Josephson array at offset charge 1/2 on the breathing kagome lattice: moment bootstrap

On the infinite breathing kagome lattice (up and down triangles share corners), each site has a phase θ and an integer charge n = −i∂/∂θ. A site has 2 up bonds and 2 down bonds. With ν = n − 1/2 and θ_ij = θ_i − θ_j,
H = ½ Σ ν_i² − 0.05 Σ_up cos θ_ij − 0.025 Σ_down cos θ_ij.
Bound the ground-state energy per site, e.

Bounds and proved ranges are rounded outwards (lower ends down, upper ends up). Gaps come from the rounded bounds.

A first lower bound is an uncertainty relation. Let C + iS = 0.05 Σ_up exp i(θ − θ_j) + 0.025 Σ_down exp i(θ − θ_j) around a site, so that C² + S² ≤ 0.0225. For A = ν − i(0.9)S, A†A ≥ 0 reads ν² ≥ 0.9C − 0.81S². A site's energy is at least ½ν² − ½C ≥ 0.405C² − 0.05C − 0.0091125, so e ≥ −0.011. Using instead ν² ≥ 1/4 and C ≤ 0.15 gives 0.05.

Trial states give the upper bounds 0.1048 from a mean-field product with ⟨n⟩ = 0.50 and |⟨exp iθ⟩| = 0.54; 0.1026 from a product of clusters of 3 sites.

The bootstrap works with the moments of a large periodic lattice's ground state, which stays a ground state when averaged over the space group, complex conjugation, the global phase and (θ, ν) → (−θ, −ν). Let 1 be a neighbour of site 0 across an up bond and 2 be a neighbour across a down bond, with a prime for another such neighbour, and average over the choices. Products are Weyl-ordered. Then
e = ½⟨ν²⟩ − 0.05⟨cos(θ₀ − θ₁)⟩ − 0.025⟨cos(θ₀ − θ₂)⟩.
Minimizing this under constraints that the ground state obeys gives a lower bound. For any operators O, the matrix ⟨O†O′⟩ is positive (positivity), and ⟨[H, O]⟩ = 0 (stationarity). As no O can lower the energy, the matrix G(O, O′) = ½⟨O†[H, O′] + O′†[H, O]⟩ is positive too (stability). For example,
⟨[H, ν₀ exp i(θ₀ − θ₁)]⟩ = −0.025 − 0.025⟨cos(θ₁ − θ₁′)⟩ − 0.025⟨cos(θ₁ − θ₂)⟩ − ⟨ν₀ν₁ cos(θ₀ − θ₁)⟩ + ⟨ν₀² cos(θ₀ − θ₁)⟩ + 0.025⟨cos(2θ₀ − 2θ₁)⟩ + 0.025⟨cos(2θ₀ − θ₁ − θ₁′)⟩ + 0.025⟨cos(2θ₀ − θ₁ − θ₂)⟩ = 0
⟨[H, ν₀ exp i(θ₀ − θ₂)]⟩ = −0.0125 − 0.05⟨cos(θ₁ − θ₂)⟩ − 0.0125⟨cos(θ₂ − θ₂′)⟩ − ⟨ν₀ν₂ cos(θ₀ − θ₂)⟩ + ⟨ν₀² cos(θ₀ − θ₂)⟩ + 0.0125⟨cos(2θ₀ − 2θ₂)⟩ + 0.05⟨cos(2θ₀ − θ₁ − θ₂)⟩ + 0.0125⟨cos(2θ₀ − θ₂ − θ₂′)⟩ = 0
G(ν, ν) = 0.05⟨cos(θ₀ − θ₁)⟩ + 0.025⟨cos(θ₀ − θ₂)⟩
G(exp(iθ), exp(iθ)) = 1/2
G(ν exp(iθ), ν exp(iθ)) = 1/8 + (3/2)⟨ν²⟩ + 0.05⟨cos(θ₀ − θ₁)⟩ + 0.025⟨cos(θ₀ − θ₂)⟩
G(exp(iθ), ν exp(iθ)) = 1/4 + ⟨ν²⟩

The first rung is positivity for the operators 1, ν₀, and ν_j and exp ±iθ_0j for the 4 neighbours j of site 0. Later rungs add stationarity and stability, which grow with the moments in use, and these groups of operators (not counting any that the first rung has):
phases (27 operators): exp iθ within three steps
far (28 operators): ν and exp iθ_ij on bonds with an end within one step
two-step (28 operators): exp iθ_ik for two-step paths ijk that contain site 0
doubles (44 operators): exp 2iθ_ij on bonds at site 0, and exp ±i(θ_ji + θ_jk) for paths ijk that contain site 0
kicks (26 operators): exp iθ_i times 1, ν_i, ν_j or exp iθ_ij on the same bonds
currents (16 operators): ν_i exp ±iθ_ij there
integers: ⟨O†N(N − 1)O′⟩ is positive for phase factors O, as N = n₀ or n₀ + n_j is a whole number
Each dual certificate is checked in interval arithmetic. Its residual is controlled by a priori bounds from ⟨ν²⟩ ≤ 0.41, which holds because e is at most the energy of n = 0.

Each row keeps the earlier constraints. Where there was a choice, the first column shows the gap that each candidate would leave, and the best was taken. Gaps to 0.1026 are relative to the best trial state's gain over the state n = 0, which is 1/8 − 0.1026 = 0.0224.
gap if added | added | moments | largest matrix | e ≥ | gap | seconds (other candidates excluded)
– | first rung | 15 | 14 | −0.0052 | 481% | 0.01
phases 481%, far 479%, two-step 475%, doubles 470%, kicks 467%, currents 467%, integers 102%, stationarity 481%, stability 481% | integers | 97 | 14 | 0.0797 | 102% | 0.02
phases 102%, far 96%, two-step 93%, doubles 79%, kicks 37%, currents 44%, stationarity 102%, stability 102% | kicks | 117 | 26 | 0.0944 | 37% | 0.03
phases 26%, far 37%, two-step 37%, doubles 37%, currents 32%, stationarity 34%, stability 35% | phases | 191 | 48 | 0.0968 | 26% | 0.06
far 26%, two-step 26%, doubles 26%, currents 21%, stationarity 25%, stability 26% | currents | 195 | 48 | 0.0978 | 21% | 0.07
far 21%, two-step 21%, doubles 21%, stationarity 21%, stability 21% | two-step | 445 | 58 | 0.0979 | 21% | 0.2
far 21%, doubles 21%, stationarity 21%, stability 21% | stability | 892 | 58 | 0.0980 | 21% | 1
far 21%, doubles 20%, stationarity 20% | stationarity | 892 | 58 | 0.0981 | 20% | 2
far 20%, doubles 20% | doubles | 1193 | 102 | 0.0981 | 20% | 4
– | far | 1593 | 126 | 0.0982 | 20% | 5
The last rung has 157 stationarity equations. Its gap is 466% without integers, 21% without kicks, 21% without phases, 21% without currents, 21% without stability and still 20% without any one of stationarity, two-step, doubles or far.

Some optimal moments of the first and last rungs follow. They are uncertified, and quantities at an optimum use their unrounded values. Extremizing a moment on the last rung, with the energy held below the best trial state's, proves a range for it. A dash marks a first-rung moment that isn't in e, or a range that wasn't calculated.
moment | first rung | last rung | proved range
⟨ν²⟩ | 0.011 | 0.253 | 0.250 to 0.265
⟨cos(θ₀ − θ₁)⟩ | 0.14 | 0.40 | 0.26 to 0.45
⟨cos(θ₀ − θ₂)⟩ | 0.14 | 0.33 | 0.08 to 0.42
⟨ν₀ν₁⟩ | – | −0.071 | –
⟨cos(2θ₀ − 2θ₁)⟩ | – | −0.007 | –
At the last optimum, G(exp(iθ), ν exp(iθ))² ≤ G(exp(iθ), exp(iθ)) G(ν exp(iθ), ν exp(iθ)) reads 0.503² ≤ 0.500 × 0.533. In all, 0.0982 ≤ e ≤ 0.1026.

With integers, kicks, phases, currents and two-step added, at other Josephson couplings:
factor | e ≥ | trial state's e | ⟨ν²⟩
1/4 | 0.1184 | 0.1198 | 0.2499 to 0.2540
1/2 | 0.1118 | 0.1143 | 0.2499 to 0.2593
2 | 0.0678 | 0.0769 | 0.249 to 0.310
4 | −0.002 | 0.017 | 0.25 to 0.40